A four-state model of the S–O spin correlation in HSO, bounded by hand

HSO lies in the yz plane, with z pointing from S to O and H on the +y side. It has S–H = 1.39 Å, S–O = 1.53 Å and ∠HSO = 104°. Take the Coulomb Hamiltonian Ĥ of 13 electrons (12 more are frozen) in 9 orbitals: 6a′² 7a′² 8a′² 9a′² 2a″² 10a′² 3a″¹ of Hartree–Fock (ROHF) in cc-pVDZ, and the 2 virtual combinations closest to the STO-3G space. A is the S–O spin correlation, the scalar product of the valence spins on the two atoms. Atomic orbitals are the valence STO-3G functions, projected on the active orbitals and Löwdin-orthogonalized.

Keep only the ROHF determinant Φ and the normalized parts 9a′ 2a″ → 3a″ 12a′ of ĤΦ, 10a′ → 11a′ of AΦ and 8a′ 2a″ → 3a″ 12a′ of ĤΦ. In that order, rounding defines a finite model. With rows separated by semicolons, the energy above Φ's, in 0.01 Eh, is
H = [0, 10, 0, 7; 10, 86, 0, 6; 0, 0, 49, 0; 7, 6, 0, 92],
and A = −0.3656 + 0.01B, with
B = [0, 0, 12, 0; 0, 5, 0, 6; 12, 0, −27, 0; 0, 6, 0, 11].
Enclose ⟨B⟩ in the lowest eigenvector ψ of H, whose eigenvalue is E₀. Bounds are rounded outwards.

The bounds on s² and 2sΔ, and the second proof's energy U, are rounded up before they are used. Widths and the percentage come from the printed numbers.

Without its first row and column, H has Gershgorin discs that start at 86 − 6 = 80, 49 and 92 − 6 = 86. By interlacing, its second eigenvalue is at least β = 49. The discs of B give −39 ≤ B ≤ 17. A trial vector with mean energy U and variance σ² is within an angle of ψ whose sine s obeys s² ≤ σ²/(σ² + (β − U)²). If B has mean b and variance Δ² in it, splitting ψ along and across it gives b − 2sΔ − s²(b + 39) ≤ ⟨B⟩ ≤ b + 2sΔ + s²(17 − b).

Φ itself has U = b = 0, σ² = 10² + 7² = 149 and Δ² = 12² = 144. So s² ≤ 149/(149 + 49²) ≈ 0.0585, 2sΔ ≤ 5.81, and ⟨B⟩ lies in [−9, 7].

First-order perturbation theory gives (1, −10/86, 0/49, −7/92), and 20 times that rounds to v = (20, −2, 0, −2). Then v·v = 408, Hv = (−34, 16, 0, −56) and Bv = (0, −22, 240, −34), so U = −600/408 ≈ −1.47059, σ² = 4548/408 − U² ≈ 8.9844, b = 112/408 ≈ 0.275 and Δ² = 59240/408 − b² ≈ 145.1. So s² ≤ 8.9844/(8.9844 + 50.471²) ≈ 0.00352, 2sΔ ≤ 1.43, and ⟨B⟩ lies in [−1.3, 1.8].

Correcting each entry but the first by its residual over H_ii − U gives (20, −2 − 13.1/87.5, 0/50.5, −2 + 58.9/93.5), and 5 times that rounds to v = (100, −11, 0, −7). Then v·v = 10170, Hv = (−159, 12, 0, −10) and Bv = (0, −97, 1200, −143), so U = −15962/10170 ≈ −1.5695182, σ² = 25525/10170 − U² ≈ 0.046445, b = 2068/10170 ≈ 0.203 and Δ² = 1469858/10170 − b² ≈ 144.5. So s² ≤ 0.046445/(0.046445 + 50.57²) ≈ 1.82×10⁻⁵, 2sΔ ≤ 0.103, and ⟨B⟩ lies in [0.09, 0.31].

A second proof needs no gap. If H + λB − L is positive, its mean in ψ gives λ⟨B⟩ ≥ L − E₀ ≥ L − U, with U = −1.56951 from the last v. Each L is just under the lowest eigenvalue of H + λB, found numerically, at the best of 12 round λ of each sign. For λ = 0.01 and L = −1.56833 that matrix is [1.56833, 10, 0.12, 7; 10, 87.61833, 0, 6.06; 0.12, 0, 50.29833, 0; 7, 6.06, 0, 93.67833]. Eliminating from the last row up, exactly but shown rounded, leaves [1.045263, 9.547174, 0.12; 9.547174, 87.226312, 0; 0.12, 0, 50.29833], then [1.044977, 9.547174; 9.547174, 87.226312], and finally 1.044977 − 9.547174²/87.226312 ≈ 1×10⁻⁵. All pivots are positive, so ⟨B⟩ ≥ (−1.56833 + 1.56951)/0.01 = 0.118.

For λ = −0.01 and L = −1.57225 that matrix is [1.57225, 10, −0.12, 7; 10, 87.52225, 0, 5.94; −0.12, 0, 50.84225, 0; 7, 5.94, 0, 93.46225]. Eliminating from the last row up, exactly but shown rounded, leaves [1.047974, 9.555114, −0.12; 9.555114, 87.144733, 0; −0.12, 0, 50.84225], then [1.047691, 9.555114; 9.555114, 87.144733], and finally 1.047691 − 9.555114²/87.144733 ≈ 6×10⁻⁶. All pivots are positive, so ⟨B⟩ ≤ (−1.57225 + 1.56951)/(−0.01) = 0.274.

The second proof's interval is 1.4 times narrower than the first proof's best. Together they put ⟨B⟩ in [0.118, 0.274], and this model's ⟨A⟩ in [−0.36442, −0.36286]. Diagonalization (uncertified) gives E₀ = −1.57000, a second eigenvalue of 49.0 against β = 49, and ⟨B⟩ = 0.196, of whose size the width is 80%. With all ²A″ states of these orbitals, ⟨A⟩ would be −0.449; the bounds cover neither the truncation nor the rounding.